Bose–Hubbard model on the kagome lattice at filling 2

Each site of the infinite kagome lattice (corner-sharing triangles) holds any number of bosons, n = b†b. A site has 4 neighbours.
H = −Σ_⟨ij⟩ K_ij + Σ u_i, with K_ij = b_i†b_j + h.c. and u = 4n(n − 1).
Bound e, the lowest energy per site at mean density ⟨n⟩ = 2.

Bounds and percentage ranges are rounded outwards (lower ends down, upper ends up). Gaps and other percentages come from the printed numbers.

Anderson's bound writes H as a sum of overlapping cluster Hamiltonians h, each at least its lowest level. A chemical potential handles the density: replacing u by v = u − 7n shifts e by −14. Each h conserves N = Σ n, so small N can be diagonalized (levels at or near the minimum are rounded down, to certified floors). For the tail of large N, h is bounded by a sum of one-site floors, since ±K_ij ≤ n_i + n_j.
A bond has h = −K₁₂ + ¼(v₁ + v₂). On |2, 2⟩, |3, 1⟩, |4, 0⟩ (symmetrized) it is [−3, −2√3, 0; −2√3, −1, −2; 0, −2, 5]. For N = 0…5 the lowest levels are 0, −2.75, −4.736, −5.714, −5.7446, −4.786. For whole n the floor is n² − 3.75n ≥ 2n − 8.25 on each end, so h ≥ 2N − 16.5, which is at least −4.5 from N = 6 on. So e ≥ 14 + 2 × (−5.7446) ≥ 2.510.

For the star of bonds around a site, let h be 0.6u − 5.64n at the centre, plus the mean of 0.4u − 2.99n − 2K over its 4 neighbours. For N = 0…15 the lowest levels are 0, −5.837, −8.001, −9.515, −10.758, −11.787, −12.61, −13.222, −13.626, −13.83, −13.836, −13.643, −13.251, −12.663, −11.879, −10.9. For whole n the floor is 2.4n² − 10.04n ≥ 1.2n − 12.88 on the centre and 0.4n² − 1.6475n ≥ 1.2n − 4.99 on each of 4 tips, so h ≥ 1.2N − 32.84, which is at least −13.64 from N = 16 on. The stars add up to H with u replaced by u − 8.63n, so e ≥ 17.26 − 13.836 ≥ 3.424.

Trial states bound e from above. The best Gutzwiller product of one-site states that was found has probabilities P(0), P(1), … ≈ 0.014, 0.237, 0.512, 0.211, 0.025, 0.001, <0.001, … with |⟨b⟩| = 1.28. From its unrounded amplitudes, on-site energy 10.458 and hopping −6.523 give e ≤ 3.935. Products of clusters of 2 sites, holding 1/4 of the bonds, give 3.899. Those of 3 sites, holding 1/2 of the bonds, give 3.848.

In the table, a cluster's bonds first have equal weights within a class, each with its share of its ends. Then each u, n and bond gets its own weight. The chemical potential is optimized for every entry. Sectors up to the listed N are certified one by one, on symmetric states, which hold the lowest level by Perron–Frobenius. A double star is a bond and every bond that touches it. A star's rim is the bonds among its tips. 'With all neighbours' adds every adjacent site, and all bonds among them. Gaps from the reweighted bounds to 3.848 are relative to T = 6.56, the size of the hopping energy in the cluster product.
clusters | sites | N ≤ | states in the largest sector | e ≥ (equal) | e ≥ (reweighted) | gap | seconds
bonds | 2 | 24 | 13 | 2.510 | 2.510 | 20% | 0.08
triangles | 3 | 10 | 14 | 3.045 | 3.045 | 12% | 0.04
stars | 5 | 15 | 295 | 3.406 | 3.424 | 6.5% | 0.3
stars with their rims | 5 | 15 | 610 | 3.357 | 3.424 | 6.5% | 0.5
double stars | 7 | 26 | 137480 | 3.501 | 3.531 | 4.8% | 130
bonds with all neighbours | 7 | 26 | 137480 | 3.453 | 3.531 | 4.8% | 110

Once averaged over the lattice's symmetries, a state has the same ⟨n⟩, ⟨u⟩ and ⟨K⟩ throughout each class, and reweighting exploits that. The optimum of the equally weighted double stars has these uncertified averages:
part | averages | its best share of the class's u or K
α: 2 sites of degree 4 | ⟨n⟩ = 2.00, ⟨u⟩ = 10.35 | 0.70
β: 1 site of degree 2 | ⟨n⟩ = 2.00, ⟨u⟩ = 10.21 | 0.11
γ: 4 sites of degree 1 | ⟨n⟩ = 2.00, ⟨u⟩ = 10.02 | 0.19
1 bond α–α | ⟨K⟩ = 3.29 | 0.26
2 bonds α–β | ⟨K⟩ = 3.38 | 0.25
4 bonds α–γ | ⟨K⟩ = 3.38 | 0.49
After reweighting, ⟨u⟩ = 10.26 on sites and ⟨K⟩ = 3.36 on bonds. Leaving the weights of n, of u or of the bonds unoptimized gives 3.513, 3.506 or 3.513. With all weights free, also making equivalent sites agree on every P(n) up to n = 5 adds nothing visible. At the reweighted optimum (3.531) the 7-site cluster has N = 14, and P(n) ≈ 0.012, 0.225, 0.535, 0.207, 0.020, 0.001, <0.001, … on a site of degree 4, against 0.013, 0.234, 0.518, 0.210, 0.024, 0.001, <0.001, … in the cluster product. Thus 3.531 ≤ e ≤ 3.848, and the Gutzwiller bound is too high by 1.3% to 6.2% of T.

With the hopping scaled by s, using reweighted stars with their rims:
s | e ≥ | Gutzwiller e ≤ | its largest |⟨b⟩|
1/4 | 7.693 | 7.948 | 0.71
1/2 | 6.577 | 6.937 | 1.14
3/4 | 5.073 | 5.514 | 1.23
5/4 | 1.694 | 2.266 | 1.30
3/2 | −0.087 | 0.537 | 1.32
2 | −3.750 | −3.040 | 1.35
As e is concave in s, the true hopping energy at s = 1 is at least (−3.75 − 3.848)/1 = −7.598 and at most (3.848 − 6.577)/0.5 = −5.458.